Borromean windows of AABB and its parts, in soft-core wells

Particles move in the three-dimensional continuum at zero total momentum, with H = Σkᵢpᵢ² + gΣxᵢⱼ v(rᵢⱼ), p = −i∇ and v(r) = 1.5 exp(−(r/0.7)²) − exp(−r²). Here k = ħ²/2m is 1 for A and 1 for B, and x is 0.8 for AA, 1 for AB and 1 for BB. Like particles are bosons. For AAB, ABB and AABB, numbered as written, bound the critical g above which H has negative spectrum. Which can be bound while none of their parts is?

Bounds are rounded outwards (lower ones down, upper ones up), which can only narrow a proved window. The table's ratios come from the printed bounds, and are also rounded outwards.

Counting nodes at zero energy shows that p² + gv first binds at g₀ ∈ [7.2314, 7.2315]. So a pair binds at g₀(kᵢ + kⱼ)/x, which is in [18.078, 18.079] for AA, [14.462, 14.463] for AB and [14.462, 14.463] for BB.
If the kinetic energy T is at least Σaᵢⱼpᵢⱼ², with each pᵢⱼ conjugate to rᵢⱼ, then H ≥ 0 for g ≤ g₀ min(a/x). The naive shares (kᵢ + kⱼ)/(number of bodies − 1) drop each pair's overall motion, and Hall and Post's (kᵢ + kⱼ)(mᵢ + mⱼ)/Σm do not. Better still, take a simplex with squared edges Dᵢⱼ, put (Dⱼₗ − Dᵢₗ)/2Dᵢⱼ of each spectator's pₗ into pᵢⱼ, match T whenever pᵢ = −pⱼ and the rest vanish, and tune D until a is nearly proportional to x. Shares and their equations are exact rationals, used unrounded, and decimals of a/x are rounded down. In the other direction, a trial state has negative energy above g = ⟨T⟩/⟨−Σxv⟩.

AAB. For AA and AB, the naive a/x = (5/4, 1) gives 7.231, and Hall and Post's (5/3, 4/3) gives 9.641. Edges D₁₂ = 23 and D₁₃ = 21 give p₁₂ = (p₁ − p₂)/2 and p₁₃ = (p₁ − p₃)/2 − (1/21)p₂. Matching needs
a₁₂ + 0.5998 a₁₃ ≈ 2
(1/4) a₁₂ + 1.2046 a₁₃ ≈ 2
so T ≈ 1.147 p₁₂² + 1.422 (p₁₃² + p₂₃²). Now a/x ≥ (1.433, 1.422), and nothing binds up to 10.283.

ABB. For AB and BB, the naive a/x = (1, 1) gives 7.231, and Hall and Post's (4/3, 4/3) gives 9.641. Edges D₁₂ = 1 and D₂₃ = 1 give p₁₂ = (p₁ − p₂)/2 and p₂₃ = (p₂ − p₃)/2. Matching needs
(5/4) a₁₂ + (1/4) a₂₃ = 2
(1/2) a₁₂ + a₂₃ = 2
so T = (4/3) (p₁₂² + p₁₃²) + (4/3) p₂₃². Now a/x ≥ (4/3, 4/3), and nothing binds up to 9.641.

AABB. For AA, AB and BB, the naive a/x = (5/6, 2/3, 2/3) gives 4.820, and Hall and Post's (5/4, 1, 1) gives 7.231. Edges D₁₂ = 33, D₁₃ = 31 and D₃₄ = 30 give p₁₂ = (p₁ − p₂)/2, p₁₃ = (p₁ − p₃)/2 − (1/31)p₂ − (1/62)p₄ and p₃₄ = (p₃ − p₄)/2. Matching needs
a₁₂ + 1.1332 a₁₃ ≈ 2
(1/4) a₁₂ + 1.4854 a₁₃ + (1/4) a₃₄ ≈ 2
0.9365 a₁₃ + a₃₄ ≈ 2
so T ≈ 0.8293 p₁₂² + 1.033 (p₁₃² + p₁₄² + p₂₃² + p₂₄²) + 1.033 p₃₄². Now a/x ≥ (1.036, 1.033, 1.032), and nothing binds up to 7.462.

Sums of correlated Gaussians (their number and time in brackets) give upper bounds. The last column is the critical g relative to the g at which one of the cluster's pairs first binds, so it is at most 1.
cluster | critical g ≥ | ≤, small basis | ≤, large basis | ratio
AAB | 10.283 | 12.432 (8, 0.1 s) | 12.280 (32, 0.8 s) | [0.710, 0.850]
ABB | 9.641 | 11.658 (8, 0.1 s) | 11.519 (32, 1.1 s) | [0.666, 0.797]
AABB | 7.462 | 9.556 (10, 0.4 s) | 9.478 (48, 8.4 s) | [0.515, 0.656]
AAB is bound with no bound part for 12.280 < g ≤ 14.462. ABB is bound with no bound part for 11.519 < g ≤ 14.462. AABB is bound with no bound part for 9.478 < g ≤ 9.641.